Handy–Bessis bounds for the potential −5/r + 2r − r² + 0.1r⁴ (two dimensions, ℓ = 3)

A particle in two dimensions has H = ½p² + V(r), with V = −5/r + 2r − r² + 0.1r⁴ and ħ = m = 1. Its angular momentum is ℓ = 3. Bound the lowest level of this sector, E₀.

Bounds, including derived ones, are rounded outwards (lower ones down, upper ones up). Widths come from the printed numbers.

The reduced radial function u obeys −0.5u″ + Uu = Eu, with U = 4.375r⁻² − 5r⁻¹ + 2r − r² + 0.1r⁴, and vanishes at the origin like r^(7/2). The lowest state has no node, so μₜ = ∫rᵗ Gu dr, with G = r^(7/2), are the moments of a positive measure. For a test function Gh, (H − E)Gh = GR with
  R = −0.5h″ − 3.5r⁻¹h′ + (0.1r⁴ − r² + 2r − 5r⁻¹ − E)h.
At E = E₀, ∫GRu dr = 0. Taking h = rᵗ gives
  0.1μₜ₊₄ − μₜ₊₂ + 2μₜ₊₁ − Eμₜ − 5μₜ₋₁ − 0.5t(t + 6)μₜ₋₂ = 0
With μ₀ = 1, in terms of E, μ₁, μ₋₁, μ₂ and μ₃,
  μ₄ = 10E − 20μ₁ + 50μ₋₁ + 10μ₂
  μ₅ = 50 + 10Eμ₁ + 35μ₋₁ − 20μ₂ + 10μ₃
  μ₆ = 80 + 100E − 150μ₁ + 500μ₋₁ + 100μ₂ + 10Eμ₂ − 20μ₃
  μ₇ = 500 − 200E + 535μ₁ + 100Eμ₁ − 650μ₋₁ − 350μ₂ + 100μ₃ + 10Eμ₃

Their Hankel matrix must be positive, also when weighted by r⁻¹. For instance,
  μ₂μ₄ − μ₃² = 10Eμ₂ − 20μ₁μ₂ + 10μ₂² + 50μ₂μ₋₁ − μ₃² ≥ 0
  μ₃μ₅ − μ₄² = −100E² + 400Eμ₁ − 200Eμ₂ + 50μ₃ − 1000Eμ₋₁ − 400μ₁² + 400μ₁μ₂ + 10Eμ₁μ₃ + 2000μ₁μ₋₁ − 100μ₂² − 20μ₂μ₃ − 1000μ₂μ₋₁ + 10μ₃² + 35μ₃μ₋₁ − 2500μ₋₁² ≥ 0
Where that fails, some h has R > 0, which the integral above forbids at E₀. At E = 0.87,
  h = r⁶ − 18r⁵ + 142r⁴ − 638r³ + 1733r² − 2683.3r + 1824.5
  h′ = 6r⁵ − 90r⁴ + 568r³ − 1914r² + 3466r − 2683.3
  h″ = 30r⁴ − 360r³ + 1704r² − 3828r + 3466
  R = 0.1r¹⁰ − 1.8r⁹ + 13.2r⁸ − 43.8r⁷ − 5.57r⁶ + 664.33r⁵ − 2896.09r⁴ + 6489.36r³ − 8348.81r² + 5931.471r − 2034.815 + 269.05r⁻¹
R is positive for r > 0, with minimum 0.29 at r ≈ 2.74. As h > 0 too, the local energy E + R/h exceeds E, and E₀ > 0.87 (Barta).
At E = 2,
  h = r⁴ + 20r³ − 260r² + 920r − 1036
  h′ = 4r³ + 60r² − 520r + 920
  h″ = 12r² + 120r − 520
  R = 0.1r⁸ + 2r⁷ − 27r⁶ + 74r⁵ + 194.4r⁴ − 1485r³ + 3276r² − 2882r − 448 + 1960r⁻¹
R is positive for r > 0, with minimum 2.4 at r ≈ 2.36. Here h changes sign at r ≈ 2.72. Kept only where h < 0, so that hR < 0, the test function is a trial state of energy below E, so E₀ < 2.
The table has the best bounds found as more moments are used, each with an exactly checked h. Diagonalization guides the search for E. The interval's width is relative to the first excitation energy in this sector, E₁ − E₀ ≈ 2.33.

moments up to | matrix size | E₀ | width | seconds
r⁴ | 3 | none | — | 0.02
r⁶ | 4 | ≥ −8.1 | — | 0.04
r⁸ | 5 | [−0.2, 1.6] | 0.77 | 0.04
r¹⁰ | 6 | [0.886, 0.966] | 0.034 | 0.05
r¹² | 7 | [0.9238, 0.943] | 0.0082 | 0.06
r¹⁴ | 8 | [0.9261, 0.92844] | 0.0010 | 0.07
r¹⁶ | 9 | [0.92801, 0.92839] | 1.6×10⁻⁴ | 0.06
r²⁰ | 11 | [0.9281491, 0.928167] | 7.7×10⁻⁶ | 0.09
r²⁴ | 13 | [0.92815316, 0.9281539] | 3.2×10⁻⁷ | 0.1

With moments up to r¹⁰: without the matrix weighted by r⁻¹, only E₀ ≥ −4.5 is found. Any positive factor may multiply both the measure and the test function, which changes the recursion. With moments up to r¹⁰, and factors scaled to the diagonalized state's size:

factor | E₀ | width
exp(−r) | [0.912, 0.960] | 0.021
exp(−2r) | [0.896, 0.943] | 0.020
exp(−6r) | [0.82, 1.5] | 0.29
exp(−0.3r²) | [0.920, 0.937] | 0.0073
exp(−0.7r²) | [0.9243, 0.9305] | 0.0027
exp(−2r²) | [−111.1, 1.9] | 48

With the factor exp(−0.7r²),
  R = −0.5h″ + (1.4r − 3.5r⁻¹)h′ + (0.1r⁴ − 1.98r² + 2r + 5.6 − 5r⁻¹ − E)h
  0.1μₜ₊₄ − 1.98μₜ₊₂ + 2μₜ₊₁ + [1.4(t + 4) − E]μₜ − 5μₜ₋₁ − 0.5t(t + 6)μₜ₋₂ = 0
At E = 0.923,
  h = r⁶ − 13r⁵ + 66.7r⁴ − 183r³ + 316.4r² − 325.08r + 224.12
  h′ = 6r⁵ − 65r⁴ + 266.8r³ − 549r² + 632.8r − 325.08
  h″ = 30r⁴ − 260r³ + 800.4r² − 1098r + 632.8
  R = 0.1r¹⁰ − 1.3r⁹ + 4.69r⁸ + 9.44r⁷ − 113.349r⁶ + 306.431r⁵ − 255.5841r⁴ − 324.0326r³ + 852.8052r² − 638.77116r + 142.40924 + 17.18r⁻¹
R is positive for r > 0, with minimum 0.0057 at r ≈ 1.69. Also h > 0, so E₀ > 0.923.
At E = 0.98,
  h = r⁴ − 30r² + 73.4r − 95
  h′ = 4r³ − 60r + 73.4
  h″ = 12r² − 60
  R = 0.1r⁸ − 4.98r⁶ + 9.34r⁵ + 60.12r⁴ − 210.332r³ + 92.3r² + 401.868r − 565.9 + 218.1r⁻¹
R is positive for r > 0, with minimum 0.26 at r ≈ 1.81. Here h changes sign at r ≈ 4.24, so E₀ < 0.98.

moments up to | E₀ with this factor | width | seconds
r⁴ | none | — | 0.01
r⁶ | [−2.3, 1.42] | 1.6 | 0.03
r⁸ | [0.81, 0.962] | 0.065 | 0.03
r¹⁰ | [0.9243, 0.9305] | 0.0027 | 0.03
r¹² | [0.92810, 0.9292] | 4.7×10⁻⁴ | 0.05
r¹⁴ | [0.928104, 0.92821] | 4.5×10⁻⁵ | 0.05
r¹⁶ | [0.928141, 0.9281568] | 6.8×10⁻⁶ | 0.06
r²⁰ | [0.92815315, 0.92815341] | 1.1×10⁻⁷ | 0.1

Together, these bounds put E₀ in [0.92815316, 0.92815341]. E₀ is concave in the coefficient of r⁴ in V, with slope ⟨r⁴⟩. The same method gives E₀ ≥ 0.866425 at 0.095 and E₀ ≥ 0.9865951 at 0.105. The chords to E₀ ≤ 0.92815341 at 0.1 put ⟨r⁴⟩ in [11.68, 12.35], and diagonalization gives 12.00.

Let E* be the lowest level for ℓ = 4. With test functions r^(9/2) exp(−0.7r²) h,
  R = −0.5h″ + (1.4r − 4.5r⁻¹)h′ + (0.1r⁴ − 1.98r² + 2r + 7 − 5r⁻¹ − E)h
  0.1μₜ₊₄ − 1.98μₜ₊₂ + 2μₜ₊₁ + [1.4(t + 5) − E]μₜ − 5μₜ₋₁ − 0.5t(t + 8)μₜ₋₂ = 0
  μ₄ = −70 + 10E − 20μ₁ + 50μ₋₁ + 19.8μ₂
  μ₅ = 50 − 84μ₁ + 10Eμ₁ + 45μ₋₁ − 20μ₂ + 19.8μ₃
  μ₆ = −1286 + 198E − 346μ₁ + 990μ₋₁ + 294.04μ₂ + 10Eμ₂ − 20μ₃
At E = 2.14,
  h = r⁴ − 10r³ + 40r² − 63r + 53
  h′ = 4r³ − 30r² + 80r − 63
  h″ = 12r² − 60r + 80
  R = 0.1r⁸ − r⁷ + 2.02r⁶ + 15.5r⁵ − 83.44r⁴ + 109.14r³ + 101.46r² − 323.38r + 172.58 + 18.5r⁻¹
R is positive for r > 0, with minimum 0.23 at r ≈ 1.47. Also h > 0, so E* > 2.14.
At E = 2.25,
  h = r⁴ − 6r³ + 9.5r² − 4.5r − 13.4
  h′ = 4r³ − 18r² + 19r − 4.5
  h″ = 12r² − 36r + 19
  R = 0.1r⁸ − 0.6r⁷ − 1.03r⁶ + 13.43r⁵ − 21.8r⁴ − 30.79r³ + 95.257r² − 2.975r − 136.15 + 87.25r⁻¹
R is positive for r > 0, with minimum 0.029 at r ≈ 2.13. Here h changes sign at r ≈ 4.16, so E* < 2.25.
Moments up to r²⁰ put E* in [2.22966234, 2.22966269], and E* − E₀ in [1.30150893, 1.30150953].